The anatomy of a DQG certificate for sextet FFeO, (13e, 10o)

The model geometry, chosen for the sextet, is Cs, with these bond lengths in Å: Fe–O 1.64; Fe–F 1.77. Angle: F–Fe–O 148°. H is the Coulomb Hamiltonian of 13 electrons in the 10 natural orbitals of a ⁶A′ CASSCF/cc-pVDZ solution, with 15 inner orbitals (12 a′, 3 a″) kept full. This finite model is defined by its integrals in double precision, and its lower bounds say nothing about the continuum.

Orbitals (Cs labels; main atomic weights):
1 (a′): O 2s
2 (a′): π(Fe–O); O 2p 76%, Fe 3d 22%
3 (a′): mixed; O 2p 66%, Fe 3d 32%
4 (a″): π(Fe–O); O 2p 61%, Fe 3d 38%
5 (a″): π*(Fe–O); Fe 3d 61%, O 2p 37%
6 (a′): π*(Fe–O); Fe 3d 64%, O 2p 33%
7 (a′): σ*(Fe–O); Fe 3d 67%, O 2p 15%
8 (a″), 9 (a′): Fe 3d
10 (a′): σ*(Fe–O, Fe–F); Fe 4s 50%, O 2p 7%, non-valence 33%

The determinant Φ with occupations |2222111110⟩ and unpaired spins up lies at −1436.6878 hartree. E is H's lowest sextet eigenvalue, in millihartree (mEh) from there, and −E will be called the correlation energy. Which spin and symmetry blocks of the D, Q and G conditions carry the lower bound, and which squares hold its slack?

Energy bounds are rounded outwards (lower ones down, upper ones up). The gaps and percentages that follow come from the printed numbers, except the channels' shares in Φ and Ψ, which are rounded to add up to 100%.

⟨H⟩ is linear in the one- and two-electron density matrices (the moments), so its minimum under conditions that every state obeys is a lower bound, here certified in interval arithmetic. The minimizing moments are called the optimum. With annihilators a, occupations n = a†a and their total N, ⟨B†B⟩ ≥ 0 for any linear combination B of monomials aa (D), a†a† (Q) or a†a (G). The moments are averaged over the sextet (Φ's and Ψ's below, too), and obey the sum rules ⟨S²⟩ = 35/4 and ⟨X(N − 13)⟩ = 0 for X = 1 or a†a. So the 13 electrons form 20 singlet and 58 triplet pairs, and the 7 holes 7/2 and 35/2. The singlet operators are P(p,q) = (a_p↑a_q↓ + a_q↑a_p↓)/√2, P(p,p) = a_p↑a_p↓ and C(p,q) = (a†_p↑a_q↑ + a†_p↓a_q↓)/√2, and the triplets are represented by R(p,q) = a_p↑a_q↑ and M(p,q) = a†_p↑a_q↓. Each condition thus splits into a singlet and a triplet channel, which are matrices with a row for each operator.

Full CI (1,014 ⁶A′ functions) gives a state Ψ with the leading weights |2222111110⟩ 0.864, |2211221110⟩ 0.044, |2112122110⟩ 0.015, |2121212110⟩ 0.015, |2111222110⟩ 0.0095, |2121221110⟩ 0.0087 and occupations 1.998, 1.915, 1.907, 1.905, 1.095, 1.090, 1.048, 1.000, 1.000, 0.041. Another sextet lies only about 69 mEh higher, so an optimum may resemble a mixture of states more than Ψ. Ψ proves E ≤ −130.2 and is numerically exact, so a lower bound's gap to that is its own slack. DQG gives E ≥ −165.7 in 1.6 s, a gap of 35.5 mEh, or 27% of the correlation energy.

The multipliers found write H − L = Σ w B†B, with L the bound and w ≥ 0 in mEh, up to the sum rules and the spin average. So in Φ the squares add up to −L = 165.7 mEh. These are the largest, with the leading terms of each normalized B (all such details are uncertified).
block | terms of B that annihilate Φ | its other terms | w | ⟨B†B⟩ in Φ | product
G singlet A′ | 0.38 C(4,5) − 0.34 C(3,6) − 0.31 C(2,10) + … | 0.32 C(8,8) + 0.32 C(9,9) + 0.22 C(5,4) − 0.19 C(6,3) − 0.19 C(2,2) + … | 1954 | 0.068 | 133
Q triplet A″ | 0.77 R†(3,4) − 0.38 R†(2,4) − 0.32 R†(3,5) + … | 0.22 R†(5,6) + 0.05 R†(8,9) + … | 230 | 0.017 | 3.91
That is 83% of the sum.

In Ψ they add up to the gap, and the bound would be exact if every B annihilated Ψ. These are the largest there.
block | terms of B that annihilate Φ | its other terms | w | ⟨B†B⟩ in Ψ | product
G singlet A′ | 0.38 C(4,5) − 0.34 C(3,6) − 0.31 C(2,10) + … | 0.32 C(8,8) + 0.32 C(9,9) + 0.22 C(5,4) − 0.19 C(6,3) − 0.19 C(2,2) + … | 1954 | 0.0045 | 8.79
G singlet A′ | 0.73 C(7,10) + 0.23 C(1,10) − 0.22 C(1,2) + … | 0.18 C(9,9) + 0.18 C(8,8) − 0.13 C(2,2) + 0.08 C(10,7) − 0.08 C(1,1) + … | 243 | 0.0077 | 1.87
G singlet A″ | 0.65 C(8,10) − 0.43 C(1,8) − 0.22 C(3,8) + … | −0.07 C(8,2) − 0.06 C(8,3) + 0.05 C(10,8) − 0.02 C(7,4) + 0.01 C(9,4) + … | 140 | 0.012 | 1.68
G singlet A′ | 0.64 C(9,10) − 0.40 C(1,9) − 0.21 C(2,9) + … | −0.23 C(6,6) + 0.16 C(5,5) + 0.11 C(8,8) + 0.10 C(9,9) + 0.10 C(4,4) + … | 140 | 0.012 | 1.68
That is 39% of the sum.

Each channel's share of those two sums, over all its squares before rounding, and the bound without it:
channel | rows | in Φ | in Ψ | E ≥ without it | factor on the gap
D singlet | 55 | 1% | 3% | −168.9 | ×1.09
D triplet | 45 | < 1% | < 1% | −165.7 | ×1.00
Q singlet | 55 | 6% | 14% | −273.4 | ×4.03
Q triplet | 45 | 4% | 4% | −169.1 | ×1.10
G singlet | 100 | 88% | 73% | −2209 | ×58.6
G triplet | 100 | 1% | 6% | −169.6 | ×1.11

Without the G singlet, the optimum violates G, for example on orbitals 2 [π(Fe–O)], 8 [Fe 3d] and 10 [σ*(Fe–O, Fe–F)]. Take B₁ = a†₁₀↑a₈↑ and B₂ = a†₂↑a₈↑.
rounded mean of | Ψ | optimum
B₁†B₁ = n₈↑(1−n₁₀↑) = n₈↑ − n₈↑n₁₀↑ | 0.489 | 0.174
B₂†B₂ = (1−n₂↑)n₈↑ = n₈↑ − n₂↑n₈↑ | 0.017 | 0.017
B₁†B₂ = −n₈↑a†₂↑a₁₀↑ | 0.009 | −0.191
In the last column the cross term's size exceeds the Cauchy–Schwarz limit √(0.174×0.017) = 0.054. For B = B₁ + B₂, ⟨B†B⟩ = 0.174 + 0.017 − 2×0.191 = −0.191, against 0.524 in Ψ.

Without the Q singlet, the optimum violates Q, for example on orbitals 4 [π(Fe–O)] and 5 [π*(Fe–O)]. Take B₁ = a†₅↑a†₅↓ and B₂ = a†₄↑a†₄↓.
rounded mean of | Ψ | optimum
B₁†B₁ = (1−n₅↑)(1−n₅↓) = 1 − n₅↑ − n₅↓ + n₅↑n₅↓ | 0.000 | 0.069
B₂†B₂ = (1−n₄↑)(1−n₄↓) = 1 − n₄↑ − n₄↓ + n₄↑n₄↓ | 0.000 | −0.010
B₁†B₂ = a₅↓a₅↑a†₄↑a†₄↓ = a†₄↑a†₄↓a₅↓a₅↑ | 0.000 | −0.186
The last column's −0.010 for B₂ is already impossible, and the cross term makes it worse. For B = B₁ + B₂, ⟨B†B⟩ = 0.069 − 0.010 − 2×0.186 = −0.313, against 0.000 in Ψ.

Without the G triplet, the optimum violates G, for example on orbital 10 [σ*(Fe–O, Fe–F)]. For B = a†₁₀↑a₁₀↓, B†B = (1−n₁₀↑)n₁₀↓ = n₁₀↓ − n₁₀↑n₁₀↓ has the mean 0.015 in Ψ, but −0.016 in that optimum.

Without the Q triplet, the optimum violates Q, for example on orbitals 2 [π(Fe–O)], 3 [mixed], 6 [π*(Fe–O)] and 7 [σ*(Fe–O)]. Take B₁ = a†₆↑a†₇↑ and B₂ = a†₂↑a†₃↑.
rounded mean of | Ψ | optimum
B₁†B₁ = (1−n₆↑)(1−n₇↑) = 1 − n₆↑ − n₇↑ + n₆↑n₇↑ | 0.295 | 0.311
B₂†B₂ = (1−n₂↑)(1−n₃↑) = 1 − n₂↑ − n₃↑ + n₂↑n₃↑ | 0.011 | 0.003
B₁†B₂ = a₇↑a₆↑a†₂↑a†₃↑ = a†₂↑a†₃↑a₇↑a₆↑ | −0.038 | −0.046
In the last column the cross term's size exceeds the Cauchy–Schwarz limit √(0.311×0.003) = 0.031. For B = B₁ + 5B₂, ⟨B†B⟩ = 0.311 + 25×0.003 − 10×0.046 = −0.074, against 0.190 in Ψ.

Without the D singlet, the optimum violates D, for example on orbitals 7 [σ*(Fe–O)] and 10 [σ*(Fe–O, Fe–F)]. Take B₁ = a₇↓a₇↑ and B₂ = a₁₀↓a₁₀↑.
rounded mean of | Ψ | optimum
B₁†B₁ = n₇↑n₇↓ | 0.049 | 0.045
B₂†B₂ = n₁₀↑n₁₀↓ | 0.005 | 0.024
B₁†B₂ = a†₇↑a†₇↓a₁₀↓a₁₀↑ | 0.000 | −0.077
In the last column the cross term's size exceeds the Cauchy–Schwarz limit √(0.045×0.024) = 0.033. For B = B₁ + B₂, ⟨B†B⟩ = 0.045 + 0.024 − 2×0.077 = −0.085, against 0.054 in Ψ.

Dropping a single symmetry block of G gives these lower bounds, and factors on the gap.
symmetry | rows | singlet | triplet
A′ | 58 | −2202 (×58.4) | −169.5 (×1.11)
A″ | 42 | −223.3 (×2.62) | −165.8 (×1.00)